Necessary and sufficient conditions for the well 1/sinh(r) to bind in two dimensions

In the continuum in two dimensions, H = −∇² − g v(r) (ħ = 1, mass ½), with v(r) = 1/sinh(r). For angular momenta m = 1, 2, 3, 4, 6, 7 and 8, bound the coupling at which the first bound state appears.

Bounds and their coefficients are rounded outwards (lower bounds down, sufficient couplings up). The table of lower bounds and the errors come from the printed numbers.

With t = ln r and λ = m, a sector binds exactly when some w(t), which stands for the radial function, has ∫(w′² + λ²w²) dt < g∫q w² dt, where q = r²v. Hölder's inequality and the sharp Sobolev inequality on the line then require g^p I(p) ≥ C(2λ)^(2p−1), with I(p) = ∫q^p dt and C = p^p Γ(p)²/((p − 1)^(p−1) Γ(2p)) (Glaser–Martin–Grosse–Thirring). p = 1 is Bargmann's condition.

I(1) = ∫ r/sinh(r) dr ≈ 2.46740, so g ≥ 0.81056λ
I(5/4) = ∫ r^(3/2)/(sinh(r))^(5/4) dr ≈ 2.20523, so g ≥ 1.3696λ^(6/5)
I(3/2) = ∫ r²/(sinh(r))^(3/2) dr ≈ 2.02732, so g ≥ 1.5942λ^(4/3)
I(2) = ∫ r³/sinh²(r) dr ≈ 1.80309, so g ≥ 1.7198λ^(3/2)
I(3) = ∫ r⁵/sinh³(r) dr ≈ 1.58771, so g ≥ 1.6552λ^(5/3)
I(4) = ∫ r⁷/sinh⁴(r) dr ≈ 1.50037, so g ≥ 1.5503λ^(7/4)
I(6) = ∫ r¹¹/sinh⁶(r) dr ≈ 1.47644, so g ≥ 1.3981λ^(11/6)
p → ∞ is Hardy's bound. q peaks at r ≈ 1.91, where dq/dr = 2r/sinh(r) − r² cosh(r)/sinh²(r) vanishes, and q ≤ 1.1047 gives g ≥ 0.90522λ².

The resulting lower bounds on g are:
m | p = 1 | 5/4 | 3/2 | 2 | 3 | 4 | 6 | ∞
1 | 0.810 | 1.36 | 1.59 | 1.719 | 1.655 | 1.55 | 1.39 | 0.905
2 | 1.62 | 3.14 | 4.01 | 4.86 | 5.254 | 5.214 | 4.98 | 3.62
3 | 2.43 | 5.11 | 6.89 | 8.93 | 10.32 | 10.601 | 10.47 | 8.14
4 | 3.24 | 7.22 | 10.1 | 13.7 | 16.6 | 17.53 | 17.754 | 14.4
6 | 4.86 | 11.7 | 17.3 | 25.2 | 32.7 | 35.6 | 37.33 | 32.5
7 | 5.67 | 14.1 | 21.3 | 31.8 | 42.3 | 46.7 | 49.53 | 44.3
8 | 6.48 | 16.6 | 25.5 | 38.9 | 52.9 | 58.9 | 63.2 | 57.9

Any trial w gives a sufficient coupling, the left side's integral over the right's. Calogero's has a kink at r = R, and the Sobolev optimizers are smooth.
m = 1: min(r/R, R/r) with R = 1.7 gives 2/0.87234, or 2.30. sech(ln(r/1.6)) gives (8/3)/1.52787, or 1.7454.
m = 2: min(r/R, R/r)² with R = 1.8 gives 4/0.50762, or 7.88. sech²(ln(r/1.7)) gives (32/5)/1.20695, or 5.303.
m = 3: min(r/R, R/r)³ with R = 1.8 gives 6/0.35289, or 17.1. sech³(ln(r/1.7)) gives (384/35)/1.02845, or 10.668.
m = 4: min(r/R, R/r)⁴ with R = 1.9 gives 8/0.26945, or 29.7. sech⁵(4 ln(r/1.8)/5) gives (4096/231)/0.992649, or 17.863.
m = 6: min(r/R, R/r)⁶ with R = 1.8 gives 12/0.18164, or 66.1. sech⁸(3 ln(r/1.8)/4) gives (393216/12155)/0.858557, or 37.68.
m = 7: min(r/R, R/r)⁷ with R = 1.8 gives 14/0.15612, or 89.7. sech⁸(7 ln(r/1.8)/8) gives (458752/12155)/0.751829, or 50.201.
m = 8: min(r/R, R/r)⁸ with R = 1.8 gives 16/0.13685, or 117.0. sech⁸(ln(r/1.8)) gives (524288/12155)/0.667358, or 64.634.

A validated node count gives the true thresholds, and relative errors are measured from the middle of its interval. The table has them for the better upper bound and for the best finite p above. Its last columns share out the latter's loss, unless that is negligible, between the two inequalities, in the true state (uncertified).
m | between | upper bound's error | p | its error | Hölder's share | Sobolev's
1 | 1.73965 and 1.73966 | 0.33% | 2 | 1.2% | 79% | 21%
2 | 5.2904 and 5.2905 | 0.24% | 3 | 0.69% | 75% | 25%
3 | 10.6476 and 10.6477 | 0.19% | 4 | 0.44% | 72% | 28%
4 | 17.8135 and 17.8136 | 0.28% | 6 | 0.33% | 63% | 37%
6 | 37.574 and 37.575 | 0.28% | 6 | 0.65% | 59% | 41%
7 | 50.1700 and 50.1701 | 0.062% | 6 | 1.3% | 56% | 44%
8 | 64.5760 and 64.5761 | 0.090% | 6 | 2.1% | 55% | 45%